Exactly solvable pieces for the spin-3/2 Heisenberg model on the doubled hexagonal close-packed lattice, J = (1, 1, 1)

Spins 3/2 sit on the infinite doubled hexagonal close-packed lattice (two copies, or layers, joined site by site). Its 3D cell has four sites (A1 to A4), and A1(1,0,0) is A1 shifted by (1,0,0) cells. Each cell's 26 bonds form three symmetry classes:
class 1, J₁ = 1: A1–A1(1,0,0), A1–A1(0,1,0), A1–A1(1,1,0), A2–A2(1,0,0), A2–A2(0,1,0), A2–A2(1,1,0), A3–A3(1,0,0), A3–A3(0,1,0), A3–A3(1,1,0), A4–A4(1,0,0), A4–A4(0,1,0), A4–A4(1,1,0) (in a layer, making sheets)
class 2, J₂ = 1: A1–A3, A1–A3(−1,0,0), A1–A3(0,1,0), A1–A3(0,0,−1), A1–A3(−1,0,−1), A1–A3(0,1,−1), A2–A4, A2–A4(−1,0,0), A2–A4(0,1,0), A2–A4(0,0,−1), A2–A4(−1,0,−1), A2–A4(0,1,−1) (in a layer, making separate nets)
class 3, J₃ = 1: A1–A2, A3–A4 (rungs, making dimers)
H = Σ J Sᵢ·Sⱼ counts each bond once, with ħ = 1. Bound the ground-state energy per site, e.

Decimal bounds are rounded outwards (lower ones down, upper ones up). Gaps and percentages come from the printed numbers.

Let cₖ be the mean of ⟨S·S⟩ over class k. The classes have 3, 3 and 1/2 bonds per site, so e = 3c₁ + 3c₂ + (1/2)c₃. An operator inequality on a small piece, averaged over its symmetry copies, constrains c₁, c₂ and c₃ in any state. Minimizing e under such constraints gives a lower bound. A piece's sites are numbered as listed, and a sum of spins shares its letter with its quantum number.

Single bonds allow −15/4 ≤ c₁, c₂, c₃ ≤ 9/4, so e ≥ −195/8, with the optimum c = (−15/4, −15/4, −15/4).

Stars.
(a) On the 13-arm star {A1, A2, A3, A1(1,0,0), A1(−1,0,0), A1(0,1,0), A1(0,−1,0), A3(−1,0,0), A3(0,1,0), A3(0,0,−1), A1(1,1,0), A1(−1,−1,0), A3(−1,0,−1), A3(0,1,−1)}, K = S₂+…+S₁₄ and T = S₁+K give S₁·K = (1/2)T(T+1) − (1/2)K(K+1) − 15/8, with minimum −123/4 at (K, T) = (39/2, 18) (next −117/4 at (37/2, 17), then −111/4 at (35/2, 16)). Its six class-1, six class-2 and one class-3 bonds give 6c₁ + 6c₂ + c₃ ≥ −123/4, which the last optimum's −195/4 violates.
By (a), e = (1/2)(6c₁ + 6c₂ + c₃) ≥ −123/8, now at c = (−5/2, −9/4, −9/4).

Simplices.
(b) On the tetrahedron {A1, A3, A3(−1,0,0), A3(0,1,0)}, T = S₁+S₂+S₃+S₄ gives S₁·S₂ + S₁·S₃ + S₁·S₄ + S₂·S₃ + S₂·S₄ + S₃·S₄ = (1/2)T(T+1) − 15/2, with minimum −15/2 at T = 0 (next −13/2 at 1, then −9/2 at 2). Its bonds 2–3, 2–4, 3–4 (class 1) and 1–2, 1–3, 1–4 (class 2) give 3c₁ + 3c₂ ≥ −15/2, which the last optimum's −57/4 violates.
By c₃ ≥ −15/4 and (b), e = (1/2)c₃ + (3c₁ + 3c₂) ≥ −15/8 − 15/2 = −75/8, now at c = (−1/4, −9/4, −15/4).

Complete multipartite pieces.
(c) On the square {A1, A2(1,0,0), A2, A1(1,0,0)} (opposite corners first), K = S₁+S₂, L = S₃+S₄ and T = K+L give K·L = (1/2)T(T+1) − (1/2)L(L+1) − (1/2)K(K+1), with minimum −12 at (K, L, T) = (3, 3, 0) (next −11 at (3, 3, 1)). Its bonds 1–4, 2–3 (class 1) and 1–3, 2–4 (class 3) give 2c₁ + 2c₃ ≥ −12, which the last optimum's −8 satisfies.
They gain nothing, as c = (−5/4, −5/4, −15/4) has the same energy and satisfies the earlier ones and all 8 inequalities kept for these pieces. The others aren't listed here.

Pieces with weighted inner bonds.
(d) On the 8-site piece {A1, A2, A3, A3(−1,0,0), A3(0,1,0), A3(0,0,−1), A3(−1,0,−1), A3(0,1,−1)}, K = S₃+S₄+S₅, L = S₆+S₇+S₈, M = S₂+K+L and T = S₁+M give S₁·M + S₆·S₇ + S₆·S₈ + S₇·S₈ + S₃·S₄ + S₃·S₅ + S₄·S₅ = (1/2)T(T+1) − (1/2)M(M+1) + (1/2)L(L+1) + (1/2)K(K+1) − 105/8, with minimum −63/4 at (K, L, M, T) = (1/2, 1/2, 5/2, 1), (1/2, 3/2, 7/2, 2) and (3/2, 3/2, 9/2, 3) (next −59/4 at (1/2, 5/2, 9/2, 3) and (3/2, 5/2, 11/2, 4)), up to swapping like groups of sites. Its six class-1, six class-2 and one class-3 bonds give 6c₁ + 6c₂ + c₃ ≥ −63/4, which the last optimum's −75/4 violates.
By (d), e = (1/2)(6c₁ + 6c₂ + c₃) ≥ −63/8, now at c = (−5/4, −1, −9/4).

Trial states give upper bounds.
Put A2 and A3 down and A1 and A4 up, reversing with each step along the second axis. Then 8 of 12, 8 of 12 and 2 of 2 bonds are antiparallel, so c = (−3/4, −3/4, −9/4) and e ≤ −45/8 = −5.625.
On each antiparallel bond, with i up and j down, now apply exp(−2iθ SˣᵢSʸⱼ), and write s = sin θ, u = cos θ. These gates commute, and a partner of spin S shortens a site's mean spin by u^(2S). Summing 2S over a site's partners gives m = 27. With g = uᵐ⁻¹, a gated bond's ⟨S·S⟩ is multiplied by gᵢgⱼ + s(gᵢ + gⱼ), and any other's by u^(2S) for each partner that its ends don't share:
  c₁ = (3/4)u³⁰ − (3/2)u⁵² − 3su²⁶
  c₂ = (3/4)u³⁰ − (3/2)u⁵² − 3su²⁶
  c₃ = −(9/4)u⁵² − (9/2)su²⁶
At s = 0.05, c ≈ (−0.82832, −0.82832, −2.32603) and e ≤ −6.1329.

Each row keeps the pieces above it, except in the last column. Gaps run from the exact fractions above to the −6.1329 of the gated state, relative to its magnitude.
pieces added | inequalities kept for these pieces (the strongest for each left side) | e ≥ | gap | e ≥ from these and single bonds
single bonds | 6 | −24.3750 | 297% | −24.3750
stars | 13 | −15.3750 | 151% | −15.3750
simplices | 3 | −9.3750 | 53% | −9.3750
complete multipartite pieces | 8 | −9.3750 | 53% | −11.6250
pieces with weighted inner bonds | 207 | −7.8750 | 28% | −7.8750
The last column also rests on:
  4c₁ + 4c₂ ≥ −27/2, from equal weights on the square pyramid {A3, A1, A3(1,1,0), A1(1,0,0), A3(0,1,0)}
  3c₁ + 6c₂ ≥ −45/4, from equal weights on the triangular bipyramid {A1, A1(1,0,0), A1(0,−1,0), A3, A3(0,0,−1)}
  for complete multipartite pieces, e = (1/4)(2c₁ + 2c₃) + (1/2)(4c₁ + 4c₂) + (1/6)(3c₁ + 6c₂) ≥ −3 − 27/4 − 15/8 = −93/8
Of the inequalities kept in all rows together, 225 aren't printed above, as no bound in the table needs them.

So −7.8750 ≤ e ≤ −6.1329. With e ≤ −6.1329, single bonds and the lettered inequalities force c₂ ≤ 2.081.

Varying J₃ alone also uses:
  24c₁ + 18c₂ ≥ −48, from weights 8 (3–4, 3–5, 4–5) and 3 (1–3, 1–4, 1–5, 2–3, 2–4, 2–5) on the triangular bipyramid {A1, A1(0,0,1), A3, A3(−1,0,0), A3(0,1,0)}
  24c₁ + 30c₂ ≥ −60, from weights 8 (3–4, 3–5, 4–5) and 5 (1–3, 1–4, 1–5, 2–3, 2–4, 2–5) on the triangular bipyramid {A1, A1(0,0,1), A3, A3(−1,0,0), A3(0,1,0)}
The bound is then a broken line:
J₃ | optimal c | e ≥
0 to 1 | (−5/4, −1, −9/4) | −27/4 − (9/8)J₃
1 to 2 | (−5/4, −3/4, −15/4) | −6 − (15/8)J₃